A donor in a parabolic wire

The confinement has ω_x = 0.25 and ω_y = 1. In effective atomic units and without spin, H = ½p² + 0.03125x² + ½y² − 1/r. Enclose E, the lowest level with even parity under x → −x, even parity under y → −y and odd parity under z → −z, in the 3D continuum.

Bounds, including intermediate ones, are rounded outwards (lower ones down, upper ones up). Gaps and percentages come from the printed numbers.

Expanded, H = H₀ − 1/r with H₀ = ½p² + 0.03125x² + ½y². Its normal modes have Ω = 0.25 along x; Ω = 1 along y, and motion along z is free. So its spectrum in the sector starts at E₀ = 0.625.

Dropping the harmonic terms leaves the Coulomb level n = 2, so E ≥ −1/8. Giving 0.26p² to the attraction puts its level n = 2 at −0.125/0.52. Then H₀ − 0.26p² starts at 0.625·√0.48 ≥ 0.4330. Together, E ≥ 0.1926. From above, the trial function r e^(−λr) with nℓ, abs(m) = 2p, 0 has ⟨H⟩ = 0.5λ² − 0.5λ + (51/64)/λ², and λ = 1.3 gives E ≤ 0.6666.

To prove E ≥ ε, show that H − ε has no negative eigenvalue. For a share t of the kinetic energy, write H − ε = [t(p² + λ²)/2 − 1/r] + W. The bracket is diagonal in the Sturmians, which are Coulomb functions with the common exponent λ and ⟨1/r⟩ = 1. Its entries are tλn − 1, with n = radial nodes + ℓ + 1, so only the first few are negative. If W ≥ 0, then W ≥ WP(PWP)⁻¹PW for any projector P (Aronszajn), and with P on a few Sturmians that leaves a finite matrix. For one function φ, with w = ⟨s, Wφ⟩ on each Sturmian s, the determinant changes sign, so that one negative eigenvalue is lifted, if ⟨φ, Wφ⟩ + Σw²/(tλn − 1) < 0. Sturmians left out of a table have w = 0.

Take t = 0.26, λ = 1.5 and ε = 0.24. Then H₀ − 0.13p² starts at 0.625·√0.74 ≥ 0.53764. That is at least ε + tλ²/2 = 0.5325, so W ≥ 0. For the single Sturmian φ with nℓ, abs(m) = 2p, 0,
  Wφ = [2.22/r − 1.365 + 0.03125x² + ½y²]φ.
The table has each operator's element between s and φ at λ = 1. By scaling, w is their sum with the weights −1.365/1.5 = −0.91, 0.03125/1.5³ ≈ 0.0092593 and 0.5/1.5³ ≈ 0.14815, plus 2.22 for s = φ.
s (nℓ, abs(m)) | overlap | x² | y² | w | tλn − 1 | w²/(tλn − 1)
2p, 0 | 2 | 3 | 3 | 0.8722 | −0.22 | −3.458
3p, 0 | −1 | −9/2 | −9/2 | 0.2017 | 0.17 | 0.2393
4p, 0 | 0 | 9√10/10 | 9√10/10 | 0.4480 | 0.56 | 0.3584
4f, 2 | 0 | 2√6 | −2√6 | −0.6804 | 0.56 | 0.8267
4f, 0 | 0 | −6√10/5 | −6√10/5 | −0.5973 | 0.56 | 0.6371
5p, 0 | 0 | −3√5/10 | −3√5/10 | −0.1056 | 0.95 | 0.01174
5f, 2 | 0 | −√3 | √3 | 0.2406 | 0.95 | 0.06094
5f, 0 | 0 | 3√5/5 | 3√5/5 | 0.2112 | 0.95 | 0.04695
The last column and ⟨φ, Wφ⟩ = 0.8722 add up to −0.40 < 0. That lifts the bracket's only negative entry, so E ≥ 0.24.

Now P takes all Sturmians with n ≤ N. The upper bound is Rayleigh–Ritz's in the same shells, with its own λ, and both are checked in interval arithmetic.
N | functions | λ | t | lower | upper | gap/binding | seconds, given λ
2 | 1 | 1.5 | 0.26 | 0.24 | 0.67 | 1.7 | 0.01
3 | 2 | 1.2 | 0.33 | 0.273 | 0.62 | 1.4 | 0.01
4 | 5 | 1.7 | 0.18 | 0.297 | 0.447 | 0.59 | 0.009
6 | 14 | 2 | 0.126 | 0.331 | 0.395 | 0.25 | 0.02
8 | 30 | 2 | 0.118 | 0.349 | 0.3787 | 0.12 | 0.02
11 | 70 | 2 | 0.113 | 0.3619 | 0.3726 | 0.042 | 0.03
15 | 168 | 2 | 0.11 | 0.3674 | 0.36971 | 0.0090 | 0.07
21 | 440 | 2.5 | 0.074 | 0.36904 | 0.36924 | 7.8e-4 | 0.5
The binding energy obeys 0.25576 ≤ E₀ − E ≤ 0.25596, and relative gaps use its lower end. The earlier lower bounds fall short of the best upper one by 193% (free atom), 69% (shared kinetic energy) and 51% (one-function projection). For a host like GaN (mass 0.22, permittivity 9.5) the energy unit is 66.3 meV, so this level lies about 17.0 meV below E₀.

Keeping only the lowest angular momenta, at N = 15 and the same λ, with t searched afresh:
max ℓ | its weight in ψ at N = 21 (uncertified) | lower | upper
1 | 0.7782 | 0.25 | 0.61
3 | 0.1679 | 0.308 | 0.437
5 | 0.0397 | 0.338 | 0.393
7 | 0.0102 | 0.354 | 0.3778
9 | 0.0028 | 0.3624 | 0.3725

The best Ritz function's moments (uncertified), with the first trial's in brackets, are ⟨1/r⟩ ≈ 0.412 (0.650), ⟨x²⟩ ≈ 1.51 (0.888), ⟨y²⟩ ≈ 0.481 (0.888) and ⟨z²⟩ ≈ 8.76 (2.66).

Other levels, bounded the same way:
sector | level | lower | upper | level − E ≥ | ≤
even in x, even in y, even in z | 1 | −0.22477 | −0.22474 | −0.59401 | −0.59378
odd in x, even in y, even in z | 1 | 0.48167 | 0.48170 | 0.11243 | 0.11266
odd in x, even in y, odd in z | 1 | 0.6888 | 0.6917 | 0.3195 | 0.3227

Varying a factor on the confining frequencies:
factor | E₀ | binding at least | at most
0.3 | 0.1875 | 0.20160 | 0.20161
0.7 | 0.4375 | 0.23841 | 0.23850
1 | 0.625 | 0.25576 | 0.25596
1.4 | 0.875 | 0.2726 | 0.2744